Do the charges −1, −0.95 and 1.2 bind at masses 1, 1 and 1/2?

In the 3D continuum (ħ = 1), three particles with masses 1, 1 and 1/2 and charges −1, −0.95 and 1.2 have
H = p₁²/2 + p₂²/2 + p₃² + 0.95/r₁₂ − 1.2/r₁₃ − 1.14/r₂₃.
E is the bottom of the spectrum at zero total momentum, with no exchange symmetry imposed.

Final and intermediate bounds are rounded outwards (lower ones down, upper ones up), with their coefficients rounded in the safe direction. Percentages come from the printed numbers.

1. The threshold. The atom 13 has reduced mass 1/3 and energy −0.24 and the atom 23 has reduced mass 1/3 and energy −0.2166, so binding means E < −0.24. Far away, particle 2 feels −0.19/r, which guarantees some binding but not how much.

2. One exponential. Any state's mean energy bounds E from above. Put r₁₂ = x + y, r₁₃ = x + z, r₂₃ = y + z, with volume r₁₂r₁₃r₂₃ dx dy dz. For the weight exp(−αx − βy − γz), let Π = αβγ. In units of 1/Π³, the overlap (the integral of 1) is 2(α + β + γ)(αβ + αγ + βγ) − 4Π, and the integral of 1/r₁₂ is 2α²β² + (α + β + γ)Π. By parts, ψ = e^(−F) has ⟨p²⟩ = ⟨∇²F⟩/2. Between two exponentials with exponents a, b and a′, b′ at a particle, its p² gives (a + b)(a′ + b′) − (ab′ + a′b)(1 − cos θ), with θ the angle there, and the integral of 1 − cos θ₁ is 4α²(β + γ). Take ψ = exp(−3r₁₃/2 − r₂₃).
ψ² has (α, β, γ) = (3, 2, 5), Π = 30 and overlap 2·10·31 − 4·30 = 500. 1/r₁₂ gives 2·6² + 300 = 372, 1/r₁₃ gives 2·15² + 300 = 750 and 1/r₂₃ gives 2·10² + 300 = 500.
Then p₁² gives (3/2)·750 = 1125, p₂² gives 500 and p₃² gives (3/2)·750 + 500 = 1625. The kinetic energy is (1/2)·1125 + (1/2)·500 + 1625 = 4875/2 and the net attraction is −0.95·372 + 1.2·750 + 1.14·500 = 1116.6.
Multiplying the exponents by λ gives ⟨H⟩ ≤ 4.875λ² − 2.2332λ. At λ ≈ 0.2290, E ≤ −2.2332²/(4·4.875) ≤ −0.25575. That is 6.6% below −0.24.

3. Two exponentials. Take ψ = φ + 0.9χ, with φ = exp(−4r₁₃ − 8r₂₃) and χ = exp(−r₁₂ − 8r₁₃ − 2r₂₃).
φ² has (α, β, γ) = (8, 16, 24), Π = 3072 and overlap 2·48·704 − 4·3072 = 55296. 1/r₁₂ gives 2·128² + 147456 = 180224, 1/r₁₃ gives 2·192² + 147456 = 221184 and 1/r₂₃ gives 2·384² + 147456 = 442368.
Then p₁² gives 4·221184 = 884736, p₂² gives 8·442368 = 3538944 and p₃² gives 4·221184 + 8·442368 = 4423680. The kinetic energy is (1/2)·884736 + (1/2)·3538944 + 4423680 = 6635520 and the net attraction is −0.95·180224 + 1.2·221184 + 1.14·442368 = 598507.52.
φχ has (α, β, γ) = (13, 11, 22), Π = 3146 and overlap 2·46·671 − 4·3146 = 49148. 1/r₁₂ gives 2·143² + 144716 = 185614, 1/r₁₃ gives 2·286² + 144716 = 308308 and 1/r₂₃ gives 2·242² + 144716 = 261844. The three 1 − cos θ give 22308, 16940 and 46464.
Then p₁² gives 36·49148 − 4·22308 = 1680096, p₂² gives 24·49148 − 8·16940 = 1044032 and p₃² gives 120·49148 − 72·46464 = 2552352. The kinetic energy is (1/2)·1680096 + (1/2)·1044032 + 2552352 = 3914416 and the net attraction is −0.95·185614 + 1.2·308308 + 1.14·261844 = 492138.46.
χ² has (α, β, γ) = (18, 6, 20), Π = 2160 and overlap 2·44·588 − 4·2160 = 43104. 1/r₁₂ gives 2·108² + 95040 = 118368, 1/r₁₃ gives 2·360² + 95040 = 354240 and 1/r₂₃ gives 2·120² + 95040 = 123840.
Then p₁² gives 118368 + 8·354240 = 2952288, p₂² gives 118368 + 2·123840 = 366048 and p₃² gives 8·354240 + 2·123840 = 3081600. The kinetic energy is (1/2)·2952288 + (1/2)·366048 + 3081600 = 4740768 and the net attraction is −0.95·118368 + 1.2·354240 + 1.14·123840 = 453816.
Relative to φ², the other two have the weights 1.8·(1536/1573)³ ≈ 1.675946 and 0.81·(64/45)³ ≈ 2.330169. The sums are about 238105 for the norm, 24242700 for the kinetic energy and 2480770 for the attraction.
Multiplying the exponents by λ gives ⟨H⟩ ≤ 101.816λ² − 10.4188λ. At λ ≈ 0.05116, E ≤ −10.4188²/(4·101.816) ≤ −0.26653.

Result: E ≤ −0.26653. The system is bound by at least 0.26653 − 0.24 = 0.02653, or about 11.1% of the atom's binding energy. A large basis gives −0.27464 (uncertified), so the proof finds about 77% of the binding.
Step 3's state has ⟨1/r₁₂⟩ ≤ 0.165, ⟨1/r₁₃⟩ ≈ 0.336 and ⟨1/r₂₃⟩ ≈ 0.251. So it stays below −0.24 while the coefficient of 1/r₁₂ is under 0.95 + 0.02653/0.165 ≥ 1.11.

Second case. Three particles with masses 1, 1 and 1/2 and charges −1, −1.05 and 1.2 have
H = p₁²/2 + p₂²/2 + p₃² + 1.05/r₁₂ − 1.2/r₁₃ − 1.26/r₂₃.

1. The threshold. The atom 13 has reduced mass 1/3 and energy −0.24 and the atom 23 has reduced mass 1/3 and energy −0.2646, so binding means E < −0.2646. Far away, particle 1 feels −0.15/r, which guarantees some binding but not how much.

2. One exponential. Take ψ = exp(−r₁₃/2 − r₂₃).
ψ² has (α, β, γ) = (1, 2, 3), Π = 6 and overlap 2·6·11 − 4·6 = 108. 1/r₁₂ gives 2·2² + 36 = 44, 1/r₁₃ gives 2·3² + 36 = 54 and 1/r₂₃ gives 2·6² + 36 = 108.
Then p₁² gives (1/2)·54 = 27, p₂² gives 108 and p₃² gives (1/2)·54 + 108 = 135. The kinetic energy is (1/2)·27 + (1/2)·108 + 135 = 405/2 and the net attraction is −1.05·44 + 1.2·54 + 1.26·108 = 154.68.
Multiplying the exponents by λ gives ⟨H⟩ ≤ 1.875λ² − 1.43222λ. At λ ≈ 0.3819, E ≤ −1.43222²/(4·1.875) ≤ −0.27350. That is 3.4% below −0.2646.

3. Two exponentials. Take ψ = φ + 0.9χ, with φ = exp(−9r₁₃ − 4r₂₃) and χ = exp(−r₁₂ − 2r₁₃ − 9r₂₃).
φ² has (α, β, γ) = (18, 8, 26), Π = 3744 and overlap 2·52·820 − 4·3744 = 70304. 1/r₁₂ gives 2·144² + 194688 = 236160, 1/r₁₃ gives 2·468² + 194688 = 632736 and 1/r₂₃ gives 2·208² + 194688 = 281216.
Then p₁² gives 9·632736 = 5694624, p₂² gives 4·281216 = 1124864 and p₃² gives 9·632736 + 4·281216 = 6819488. The kinetic energy is (1/2)·5694624 + (1/2)·1124864 + 6819488 = 10229232 and the net attraction is −1.05·236160 + 1.2·632736 + 1.26·281216 = 865647.36.
φχ has (α, β, γ) = (12, 14, 24), Π = 4032 and overlap 2·50·792 − 4·4032 = 63072. 1/r₁₂ gives 2·168² + 201600 = 258048, 1/r₁₃ gives 2·288² + 201600 = 367488 and 1/r₂₃ gives 2·336² + 201600 = 427392. The three 1 − cos θ give 21888, 28224 and 59904.
Then p₁² gives 27·63072 − 9·21888 = 1505952, p₂² gives 40·63072 − 4·28224 = 2409984 and p₃² gives 143·63072 − 89·59904 = 3687840. The kinetic energy is (1/2)·1505952 + (1/2)·2409984 + 3687840 = 5645808 and the net attraction is −1.05·258048 + 1.2·367488 + 1.26·427392 = 708549.12.
χ² has (α, β, γ) = (6, 20, 22), Π = 2640 and overlap 2·48·692 − 4·2640 = 55872. 1/r₁₂ gives 2·120² + 126720 = 155520, 1/r₁₃ gives 2·132² + 126720 = 161568 and 1/r₂₃ gives 2·440² + 126720 = 513920.
Then p₁² gives 155520 + 2·161568 = 478656, p₂² gives 155520 + 9·513920 = 4780800 and p₃² gives 2·161568 + 9·513920 = 4948416. The kinetic energy is (1/2)·478656 + (1/2)·4780800 + 4948416 = 7578144 and the net attraction is −1.05·155520 + 1.2·161568 + 1.26·513920 = 678124.8.
Relative to φ², the other two have the weights 1.8·(13/14)³ ≈ 1.441181 and 0.81·(78/55)³ ≈ 2.310366. The sums are about 290287 for the norm, 35874100 for the kinetic energy and 3453510 for the attraction.
Multiplying the exponents by λ gives ⟨H⟩ ≤ 123.582λ² − 11.8968λ. At λ ≈ 0.04813, E ≤ −11.8968²/(4·123.582) ≤ −0.28631.

Result: E ≤ −0.28631. The system is bound by at least 0.28631 − 0.2646 = 0.02171, or about 8.2% of the atom's binding energy. A large basis gives −0.29488 (uncertified), so the proof finds about 72% of the binding.
Step 3's state has ⟨1/r₁₂⟩ ≤ 0.161, ⟨1/r₁₃⟩ ≈ 0.255 and ⟨1/r₂₃⟩ ≈ 0.346. So it stays below −0.2646 while the coefficient of 1/r₁₂ is under 1.05 + 0.02171/0.161 ≥ 1.18.